Rabi model with a Stark term: bounds on ⟨a†a⟩

A doublet (σz = ±1, σ₊ = σ₋† = |↑⟩⟨↓|) couples to an untruncated oscillator a. In units of a's quantum,
H = a†a + 2.5σz + 0.25σz a†a + 1.5(a + a†)(σ₊ + σ₋).
Enclose ⟨a†a⟩ in the lowest of the states that H connects to |0,↑⟩ (no quanta).

Bounds are rounded outwards (lower ones down, upper ones up), and pivots are rounded down. Widths come from the printed numbers.

aσ₋ annihilates |0,↑⟩, and a†σ₋ and a†σ₊ alternately generate |0,↑⟩, |1,↓⟩, |2,↑⟩, |3,↓⟩, |4,↑⟩, …. In this chain d(n) = ⟨n|H|n⟩ and β(n) = ⟨n−1|H|n⟩², counting sites from 0.
|2j,↑⟩: d(2j) = 2j + 2.5 + 0.25(2j) = 2.5j + 2.5, β(2j) = 2.25(2j).
|2j+1,↓⟩: d(2j+1) = (2j+1) − 2.5 − 0.25(2j+1) = 1.5j − 1.75, β(2j+1) = 2.25(2j+1).
Thus d = 2.5, −1.75, 5, −0.25, 7.5, 1.25, 10, 2.75, … and β = 0, 2.25, 4.5, 6.75, 9, 11.25, 13.5, 15.75, ….

The lowest state is a trial state for H + εa†a, whose lowest level therefore obeys E(ε) ≤ E(0) + ε⟨a†a⟩. So E(0) is needed from above, and E(±ε) from below. The state ψ = (53, −200, 101, −155, 66, −72, 27, −24, 8, −6, 2, −1) has Σψ² = 87985 and Σdψ² = 7022.5 − 70000 + 51005 − 6006.25 + 32670 + 6480 + 7290 + 1584 + 800 + 153 + 60 + 5.75 = 31064, and the links subtract 2(Σ|ψ(n−1)ψ(n)|√β(n)) ≥ 313728.1, so ⟨H⟩ ≤ (31064 − 313728.1)/87985 ≤ −3.2126. Its own value of a†a, (40000 + 20402 + 72075 + 17424 + 25920 + 4374 + 4032 + 512 + 324 + 40 + 11)/87985 ≈ 2.10, is no bound.

For ε = 0.05, d(2j) = 2.6j + 2.5 and d(2j+1) = 1.6j − 1.7. For any weight q > 0, a link can lower the energy by at most qψ(n)² + (β/q)ψ(n−1)², by a completed square. So H ≥ diag R, with R(n) = d(n) − q(n) − β(n+1)/q(n+1) and q(0) = 0. The weights q(2j) = 2j and q(2j+1) = 0.5(2j+1) give
R(2j) = 2.6j + 2.5 − 2j − 4.5 = 0.6j − 2,
R(2j+1) = 1.6j − 1.7 − 0.5(2j+1) − 2.25 = 0.6j − 4.45.
Beyond site 11, R(n) ≥ R(13) = −0.85 ≥ x = −3.1125, so there the pivots of H − x, eliminated inwards by p(n) = d(n) − x − β(n+1)/p(n+1), are at least q(n). From q(12) = 12, rounding down:
p(11): 9.4125 − 27/12 → 7.1625
p(10): 18.6125 − 24.75/7.1625 → 15.157
p(9): 7.8125 − 22.5/15.157 → 6.328
p(8): 16.0125 − 20.25/6.328 → 12.8124
p(7): 6.2125 − 18/12.8124 → 4.8076
p(6): 13.4125 − 15.75/4.8076 → 10.1364
p(5): 4.6125 − 13.5/10.1364 → 3.2806
p(4): 10.8125 − 11.25/3.2806 → 7.3832
p(3): 3.0125 − 9/7.3832 → 1.7935
p(2): 8.2125 − 6.75/1.7935 → 4.4489
p(1): 1.4125 − 4.5/4.4489 → 0.401
p(0): 5.6125 − 2.25/0.401 → 0.0015
All are positive, so E(0.05) ≥ −3.1125.

For ε = −0.05, d(2j) = 2.4j + 2.5 and d(2j+1) = 1.4j − 1.8. The same q gives R(2j) = 0.4j − 2 and R(2j+1) = 0.4j − 4.55. Beyond site 11, R(n) ≥ R(13) = −2.15 ≥ x = −3.3243, and from q(12) = 12:
p(11): 8.5243 − 27/12 → 6.2743
p(10): 17.8243 − 24.75/6.2743 → 13.8796
p(9): 7.1243 − 22.5/13.8796 → 5.5032
p(8): 15.4243 − 20.25/5.5032 → 11.7446
p(7): 5.7243 − 18/11.7446 → 4.1916
p(6): 13.0243 − 15.75/4.1916 → 9.2667
p(5): 4.3243 − 13.5/9.2667 → 2.8674
p(4): 10.6243 − 11.25/2.8674 → 6.7008
p(3): 2.9243 − 9/6.7008 → 1.5811
p(2): 8.2243 − 6.75/1.5811 → 3.9551
p(1): 1.5243 − 4.5/3.9551 → 0.3865
p(0): 5.8243 − 2.25/0.3865 → 0.0028
So E(−0.05) ≥ −3.3243.

Hence ⟨a†a⟩ ≥ (−3.1125 + 3.2126)/0.05 = 2.002 and ⟨a†a⟩ ≤ (−3.2126 + 3.3243)/0.05 = 2.234. With more digits in the energies, and ⟨a†a⟩ ≈ 2.11 as the scale:
last site kept | ε | lower | upper | width/⟨a†a⟩
5 | ±0.1 | 0.93 | 5.36 | 2.1
5 | ±0.01 | −11.0 | 16.1 | 13
5 | ±0.001 | −133 | 138 | 128
11 | ±0.1 | 1.91 | 2.38 | 0.22
11 | ±0.01 | 2.082 | 2.136 | 0.026
11 | ±0.001 | 2.064 | 2.152 | 0.042
17 | ±0.1 | 1.91 | 2.38 | 0.22
17 | ±0.01 | 2.086 | 2.131 | 0.021
17 | ±0.001 | 2.1058 | 2.1103 | 0.0021

The curvature −E″(0) ≈ 4.4 adds about 4.4|ε| to the width at small ε, while errors in the energies are divided by |ε|. From the row with last site 17 and ε = ±0.001, 2.1058 ≤ ⟨a†a⟩ ≤ 2.1103.